The order of the low levels of LiHeH⁴⁺ (isosceles triangle with apex angle 75°, R = 1.25 bohr)

Two electrons move in the continuum around fixed nuclei: He and H are each a distance R from Li, at an angle of 75°, where R = 1.25. In atomic units Ĥ = h₁ + h₂ + 1/r₁₂, with h = −∇²/2 − 2/r_He − 3/r_Li − 1/r_H. Energies omit the nuclear repulsion, 3/1.25 + 6/1.25 + 2/1.522 ≈ 8.514. The point group is Cs, with He at (0.80, 0, 0), Li at (−0.41, −0.31, 0) and H at (−0.39, 0.94, 0). Levels are numbered 1¹A′, 2¹A′, … in each sector. How much of their order can be proved?

Bounds are rounded outwards (lower ones down, upper ones up). Gaps come from the printed numbers.

The states of h below −0.9 are counted by the eigenvalues above 1 of its Birman–Schwinger kernel. Expanding that in 1950 Sturmians, with a bound on the rest, shows that eigenvalue number 30 is at most 0.966, so there are only 29: 19×a′ + 10×a″. Gaussian orbitals |i⟩ approximate those, and 6×a′ + 3×a″ more allow for correlation. Bounds on their residuals prove h ≥ Σ eᵢ|i⟩⟨i| − 0.9(1 − P), where P projects on all 38. These are the main ones used below, with their radius about the centre of charge, their mean inverse distance from each kind of centre (which shows where they sit) and their e:

orbital | √⟨r²⟩ | ⟨1/r_He⟩ | ⟨1/r_Li⟩ | ⟨1/r_H⟩ | e
1a′ | 0.723 | 0.92 | 2.87 | 0.83 | −6.998
2a′ | 1.03 | 2.08 | 1.11 | 0.70 | −4.712
3a′ | 1.25 | 0.77 | 0.93 | 1.42 | −3.549
1a″ | 1.34 | 0.77 | 0.92 | 0.69 | −3.075
4a′ | 1.8 | 0.58 | 0.89 | 0.56 | −2.608

Without repulsion a configuration has its bare energy, the sum of its e. A state with an electron outside P is only known to lie above −6.998 − 0.9 = −7.898, a ceiling on every bound from these orbitals. Bazley's projection restores part of the repulsion: by Cauchy–Schwarz, 1/r₁₂ is at least the operator that is (Q r₁₂ Q)⁻¹ on a set Q of configurations and 0 elsewhere, so that replacement lowers every level. Here Q holds all 1444 products, and the true Ĥ in the same space gives upper bounds (24 s). Each gap is relative to the level's distance below the one-electron ion at −6.993.

level | leading configuration (uncertified) | its bare energy | lower | upper | gap
1¹A′ | (1a′)² 94% | −6.998 − 6.998 = −13.996 | −12.490 | −12.367 | 2.3%
1³A′ | 1a′ 2a′ over 99% | −6.998 − 4.712 = −11.710 | −10.927 | −10.908 | 0.49%
2¹A′ | 1a′ 2a′ 93% | −6.998 − 4.712 = −11.710 | −10.661 | −10.575 | 2.4%
2³A′ | 1a′ 3a′ 98% | −6.998 − 3.549 = −10.547 | −9.785 | −9.764 | 0.76%
3¹A′ | 1a′ 3a′ 95% | −6.998 − 3.549 = −10.547 | −9.675 | −9.627 | 1.8%
1³A″ | 1a′ 1a″ 97% | −6.998 − 3.075 = −10.073 | −9.316 | −9.296 | 0.87%
1¹A″ | 1a′ 1a″ 94% | −6.998 − 3.075 = −10.073 | −9.229 | −9.189 | 1.8%
3³A′ | 1a′ 4a′ 96% | −6.998 − 2.608 = −9.606 | −8.960 | −8.940 | 1.0%
4¹A′ | 1a′ 4a′ 90% | −6.998 − 2.608 = −9.606 | −8.888 | −8.842 | 2.5%

The same calculation puts every other level at −8.601 or above, so exactly 5·1 + 4·3 = 17 states lie lower, counting each level's spin and spatial degeneracy. The proved order is 1¹A′ < 1³A′ < 2¹A′ < 2³A′ < 3¹A′ < 1³A″ < 1¹A″ < 3³A′ < 4¹A′.

Separate Temple–Lehmann bounds with correlated Gaussians narrow 1¹A′ to [−12.3762786, −12.3762044], 1³A′ to [−10.910484, −10.910284], 2¹A′ to [−10.58407, −10.58340], 3¹A′ to [−9.6362, −9.6338] and 1³A″ to [−9.299547, −9.298906].

Where one configuration makes up at least half of both a triplet and a singlet of the same symmetry, the best of these enclosures test Hund's rule. The means are those of the pure configuration in each spin:

configuration | levels | ⟨r₁₂⟩ | ⟨1/r₁₂⟩ | singlet − triplet | lower level
1a′ 2a′ | 1³A′, 2¹A′ | 1.39, 1.19 | 0.812, 1.16 | [0.326214, 0.327084] | triplet
1a′ 3a′ | 2³A′, 3¹A′ | 1.44, 1.31 | 0.805, 0.984 | [0.1278, 0.1512] | triplet
1a′ 1a″ | 1³A″, 1¹A″ | 1.45, 1.33 | 0.810, 0.974 | [0.069906, 0.110547] | triplet
1a′ 4a′ | 3³A′, 4¹A′ | 1.69, 1.64 | 0.696, 0.847 | [0.052, 0.118] | triplet